A particle on a graph of eight sites and ten bonds with one lead

A particle hops with amplitude −1 along the bonds 1–2, 1–3, 1–4, 1–5, 2–6, 3–6, 4–6, 5–6, 6–7, 6–8, and along semi-infinite chains: one at site 7. The graph's sites have energies ε, and the chains' sites 0. Is the bottom of the spectrum, E₀, a bound state below the band edge −2?
  (a) ε = (0, 0, 0, 0, 0, 0, 0, 0)
  (b) ε = (1, 0, 1, 0, 0, 0, 1, 0)
  (c) ε = (2, 0, 1, 2, 1, 1, 2, 2)
  (d) ε = (1, 0, 1, 0, 3, 1, 0, 0)

Bounds are rounded outwards (lower ones down, upper ones up). Percentages come from the rounded numbers as printed.

(a) No hopping is positive, so for any positive ψ, H minus the ratios Hψ/ψ is a sum of squares. The least ratio is therefore a lower bound, even if ψ is not normalizable. Let ψ change by a factor x with each step out along a chain, where the ratio is then −x − 1/x. With x = 2/5 and ψ = (21, 16, 16, 16, 16, 28, 11, 10), Hψ on the graph is
  −16 − 16 − 16 − 16 = −64, −21 − 28 = −49, −21 − 28 = −49, −21 − 28 = −49, −21 − 28 = −49, −16 − 16 − 16 − 16 − 11 − 10 = −85, −28 − 22/5 = −162/5, −28
The least ratio is −49/16 there and −29/10 outside, so E₀ ≥ −49/16 = −3.0625.

For an upper bound, take x = 3/8 and ψ = (4, 3, 3, 3, 3, 5, 2, 2). A chain at site i has the amplitudes ψᵢx, ψᵢx², …, which add ψᵢ²x²/(1 − x²) to the squared norm and −2ψᵢ²x/(1 − x²) to the energy. Over the chains Σψᵢ² = 4, so ⟨H⟩ = [−2(12 + 12 + 12 + 12 + 15 + 15 + 15 + 15 + 10 + 10) − 4·(48/55)]/[85 + 4·(9/55)] ≤ −3.0295. As that is below −2, the particle binds.

Hence −3.0625 ≤ E₀ ≤ −3.0295, a gap of 3.2% of the trial state's binding energy (3.0295 − 2 = 1.0295). Numerically (uncertified) E₀ ≈ −3.0351, so the lower bound has 83% of the slack.

(b) With x = 3/7 and ψ = (14, 14, 11, 14, 14, 25, 8, 9), Hψ is
  14 − 14 − 11 − 14 − 14 = −39, −14 − 25 = −39, 11 − 14 − 25 = −28, −14 − 25 = −39, −14 − 25 = −39, −14 − 11 − 14 − 14 − 8 − 9 = −70, 8 − 25 − 24/7 = −143/7, −25
The least ratio is −14/5 there and −58/21 outside, so E₀ ≥ −14/5 = −2.8.

For an upper bound, take x = 3/7 and ψ = (5, 5, 4, 5, 5, 9, 3, 3). Over the chains Σψᵢ² = 9, so ⟨H⟩ = [−2(25 + 20 + 25 + 25 + 45 + 36 + 45 + 45 + 27 + 27) + 25 + 16 + 9 − 9·(21/20)]/[215 + 9·(9/40)] ≤ −2.7621. As that is below −2, the particle binds.

Hence −2.8 ≤ E₀ ≤ −2.7621, a gap of 5.0% of the trial state's binding energy (2.7621 − 2 = 0.7621). Numerically E₀ ≈ −2.7659, so the lower bound has 90% of the slack.

(c) With x = 1 and ψ = (7, 9, 6, 5, 6, 11, 4, 3), Hψ is
  14 − 9 − 6 − 5 − 6 = −12, −7 − 11 = −18, 6 − 7 − 11 = −12, 10 − 7 − 11 = −8, 6 − 7 − 11 = −12, 11 − 9 − 6 − 5 − 6 − 4 − 3 = −22, 8 − 11 − 4 = −7, 6 − 11 = −5
The least ratio is −2 there and −2 outside, so E₀ ≥ −2. So nothing binds below the band. Long waves on a chain approach −2, so E₀ = −2.

(d) With x = 4/7 and ψ = (21, 22, 16, 22, 10, 30, 17, 13), Hψ is
  21 − 22 − 16 − 22 − 10 = −49, −21 − 30 = −51, 16 − 21 − 30 = −35, −21 − 30 = −51, 30 − 21 − 30 = −21, 30 − 22 − 16 − 22 − 10 − 17 − 13 = −70, −30 − 68/7 = −278/7, −30
The least ratio is −278/119 there and −65/28 outside, so E₀ ≥ −278/119 ≥ −2.3362.

For an upper bound, take x = 4/7 and ψ = (5, 5, 4, 5, 2, 7, 4, 3). Over the chains Σψᵢ² = 16, so ⟨H⟩ = [−2(25 + 20 + 25 + 10 + 35 + 28 + 35 + 14 + 28 + 21) + 25 + 16 + 12 + 49 − 16·(56/33)]/[169 + 16·(16/33)] ≤ −2.3034. As that is below −2, the particle binds.

Hence −2.3362 ≤ E₀ ≤ −2.3034, a gap of 11% of the trial state's binding energy (2.3034 − 2 = 0.3034). Numerically E₀ ≈ −2.3093, so the lower bound has 82% of the slack.